A moment hierarchy for spins 2 on a Möbius ladder with 4 rungs

All 8 sites have spin s = 2. H = Σ J Sᵢ·Sⱼ over 12 bonds:
J = 1 on 1–2, 1–5, 1–8, 2–3, 2–6, 3–4, 3–7, 4–5, 4–8, 5–6, 6–7, 7–8
It has 390,625 states and 16 site symmetries. Enclose its ground-state energy E₀.

Bounds are rounded outwards (lower ones down, upper ones up), and μ is rounded up. Gaps and percentages come from the printed bounds.

Luttinger–Tisza. The matrix J has det(x − J) = (x + 1)(x − 1)²(x − 3)(x² + 2x − 1)². Its lowest eigenvalue is about −2.4142 (2-fold), so J + μ ⪰ 0 for μ = 2.415. Then H + ½Σ μSᵢ² is a sum of squares, and E₀ ≥ −½Σ μ s(s+1) = −½(8×2.415×6) ≥ −57.960. With s² instead, unentangled states have ⟨H⟩ ≥ −38.640.

Or split H into solvable pieces and their symmetry images, and add up the minima. S(A) sums the spins on the sites A:
  0.5 S₁·S(2,5,8) ≥ −0.5×2×(6 + 1) = −7 [8 images]
Pairs in several pieces get their full J: 2×0.5 = 1 on 1–2, 1–5 (and pairs equivalent by symmetry). So E₀ ≥ −8×7 = −56. Luttinger–Tisza's optimum would make 0.5 S₁·S(2,5,8) ≈ −7.24, below its minimum.

From above, couple spins of sizes a and b to c (a ⊗ b → c), step by step. In a coupled state Sᵢ acts as gᵢS(A) (projection theorem), with g = 1 at first. Joining A to B adds the energy K times the product S(A)·S(B), where K = Σ J gᵢgⱼ over the bonds between them:
  Align S(1,6) to 4: g = 1/2.
  Align S(2,7) to 4: g = 1/2.
  Align S(5,8) to 4: g = 1/2.
  S(2,7) with S₃, 4 ⊗ 2 → 2: product (6 − 20 − 6)/2 = −10, K = 2×1×(1/2) = 1, energy −10; g scales by (20 − 10)/6 = 5/3 and −2/3.
  S(1,6) with S(2,3,7), 4 ⊗ 2 → 2: product (6 − 20 − 6)/2 = −10, K = 3×1×(1/2)×(5/6) = 1.25, energy −12.5; g scales by (20 − 10)/6 = 5/3 and −2/3.
  S₄ with S(5,8), 2 ⊗ 4 → 2: product (6 − 6 − 20)/2 = −10, K = 2×1×(1/2) = 1, energy −10; g scales by (6 − 10)/6 = −2/3 and 5/3.
  S(1,2,3,6,7) with S(4,5,8), 2 ⊗ 2 → 0: product (0 − 6 − 6)/2 = −6, K = 3×1×(5/6)×(5/6) + 1×(−2/3)×(4/9) + 1×(−5/9)×(5/6) = 143/108, energy −143/18.
So E₀ ≤ −2×10 − 12.5 − 143/18 = −364/9, with S = 0.

Matrix-product states of spin 0 keeping 10, 30 and 85 multiplets (0.4 s) certify E₀ ≤ −46.093, −46.388 and −46.388. From below, minimize ⟨H⟩ over moments that obey ⟨O†O⟩ ≥ 0 for O in a growing span of operators, and two commutator conditions that any ground state meets. Quadratics are Sᵢ·Sⱼ, Sᵢ×Sⱼ and the symmetric traceless tensors SᵢᵃSⱼᵇ (also with i = j). Gaps are relative to the best trial energy, −46.388:
  the identity and the 8 spins, which is Luttinger–Tisza with the best μ (4 moments, <0.1 s): E₀ ≥ −57.942, gap 25%
  + quadratics on the 12 bonds (29 moments, <0.1 s): E₀ ≥ −47.680, gap 2.8%
  + quadratics on all 28 pairs (42 moments, <0.1 s): E₀ ≥ −47.235, gap 1.8%
  + ⟨[H, Sᵢ·Sⱼ×Sₖ]⟩ = 0 (42 moments, <0.1 s): E₀ ≥ −47.234, gap 1.8%
  + ⟨[O†, [H, O]]⟩ ≥ 0 (42 moments, 0.1 s): E₀ ≥ −46.905, gap 1.1%
  + Sᵢ(Sⱼ·Sₖ) and Sᵢ·Sⱼ×Sₖ on connected sites (203 moments, 0.2 s): E₀ ≥ −46.405, gap 0.037%
So −5.8007 ≤ E₀/8 ≤ −5.7985. Entanglement gains at least −38.64 + 46.388 = 7.748, and the enclosure's width, 0.017, is 0.22% of that.

The quadratics gain 10.707 in reaching −47.235. That bound falls to −47.997 (7% of the gain lost) without Sᵢ·Sⱼ, falls to −55.167 (74% of the gain lost) without Sᵢ×Sⱼ and falls to −47.313 (under 1% of the gain lost) without the tensors.

Uncertified mean ⟨Sᵢ·Sⱼ⟩ in the last relaxation (trial state in brackets):
  distance 1: −3.38 (−3.38) on 8 pairs like 1–2, −4.84 (−4.84) on 4 pairs like 1–5
  distance 2: 0.01 (0.01) on 8 pairs like 1–3, 2.79 (2.79) on 8 pairs like 1–4
The pieces' gap of 21% arises as the trial state's unrounded correlations give 0.5 S₁·S(2,5,8) ≈ −5.8 against −7.

With ⟨H⟩ at most the trial energy, quadratics and commutators certify that in any ground state ⟨Sᵢ·Sⱼ⟩, averaged over the 8 pairs like 1–2, is in [−3.54, −3.28], out of [−6, 4]. Likewise S(S+1) ≤ 1.7, so the total spin is 0.